The transverse-field Ising model on a 9-site fragment of the face-centred cubic lattice, at Γ = 1

With Pauli matrices on 9 sites, H = C − Γ Σ Xᵢ and C = Σ J ZᵢZⱼ over 10 bonds:
J = 1 on 1–2, 1–3, 2–3, 3–5, 4–5, 5–6, 5–7, 7–8, 7–9, 8–9
Bound the lowest energy E₀.

Bounds are rounded outwards (lower ones down, upper ones up), and the values g(b) are rounded down before they are summed. Errors come from the printed bounds.

C is least, −6, in 18 configurations, such as {3,4,6,7} down, which frustrates 1–2, 8–9. So −6 − 9×1 = −15 ≤ E₀ ≤ −9, the energy with every X = 1. Give each site half of its bonds' energy, of size at most ½Σ|J|. Xᵢ anticommutes with that, so E₀ ≥ −2×√(1² + 0.5²) − 4×√(1² + 1²) − 2×√(1² + 1.5²) − √(1² + 2²) ≥ −13.735. That ignores frustration. Sharing out only 0.6C, and bounding the rest by C's minimum, E₀ ≥ −0.4×6 − 2×√(1² + 0.3²) − 4×√(1² + 0.6²) − 2×√(1² + 0.9²) − √(1² + 1.2²) ≥ −13.406.

No off-diagonal element is positive, so E₀ ≥ min Hψ/ψ over configurations, for any ψ > 0 (Barta). Take ψ = r^(C/2) with r = 0.685. If flipping site i raises C by 2bᵢ, then Hψ/ψ = Σ g(bᵢ) with g(b) = −b/2 − 0.685ᵇ, which is at least −2.221 at b = 4, −1.822 at 3, −1.47 at 2, −1.185 at 1, −1 at 0, −0.96 at −1, −1.132 at −2, −1.612 at −3, −2.542 at −4. The worst configuration at each value of C:
C | configurations | down spins of the worst | Hψ/ψ
−6 | 18 | {3,4,6,7} | g(4) + 2g(3) + 2g(1) + 4g(0) ≥ −12.235
−4 | 72 | {3,4,7} | 2g(3) + g(2) + g(1) + 4g(0) + g(−1) ≥ −11.259
−2 | 120 | {1,2,5} | g(4) + g(3) + 2g(1) + 2g(0) + g(−1) + 2g(−2) ≥ −11.637
0 | 120 | {3,4,6} | g(3) + g(2) + 2g(1) + 2g(0) + 2g(−2) + g(−3) ≥ −11.538
2 | 92 | {1,8} | 2g(2) + 2g(0) + 4g(−1) + g(−4) ≥ −11.322
4 | 56 | {1,2,3,5} | g(2) + 2g(1) + g(−1) + 4g(−2) + g(−3) ≥ −10.94
6 | 24 | {1} | g(2) + g(0) + 3g(−1) + 2g(−2) + g(−3) + g(−4) ≥ −11.768
8 | 8 | {4} | g(1) + g(−1) + 5g(−2) + 2g(−3) ≥ −11.029
10 | 2 | {} | 2g(−1) + 4g(−2) + 2g(−3) + g(−4) ≥ −12.214
So Barta's bound is E₀ ≥ −12.235.

The eigenvector certifies −11.07359 ≤ E₀ ≤ −11.07358. It has mean X ≈ 0.80, and weight ≈ 0.41 on the 18 minima of C. Optimized Barta and Rayleigh bounds, with sizes counted after symmetry, and errors from that upper end relative to the 2.07358 that it gains below −9:
  log ψ ∝ C (1 parameter): −12.232 (56%) and −10.933 (6.8%)
  a weight per bond (4 parameters): −11.968 (43%) and −10.987 (4.2%)
  + ZᵢZⱼ at distance 2 (8 parameters): −11.395 (16%) and −11.061 (0.61%)
  + all ZᵢZⱼ (11 parameters): −11.306 (11%) and −11.0663 (0.35%)
  + any function of each bᵢ (14 parameters): −11.164 (4.4%) and −11.0718 (0.086%)
Minimizing ⟨H⟩ subject only to ⟨O†O⟩ ≥ 0 needs no enumeration. It gives −11.314 (12%; 37 moments) with O spanned by 1 and single Paulis, −11.314 (12%; 62 moments) with bond ZZ too and −11.090 (0.79%; 247 moments, 0.2 s) with all bond strings.

The two simple lower bounds at other fields, each retuned, with wC shared out among the sites and the rest bounded by C's minimum:
Γ | w | anticommutation ≥ | r | Barta ≥ | E₀ ≤
0.25 | 0.15 | −7.86 | 0.46 | −7.29 | −6.84
3 | 1 | −29.05 | 0.8563 | −28.52 | −27.76
10 | 1 | −90.65 | 0.952 | −90.51 | −90.24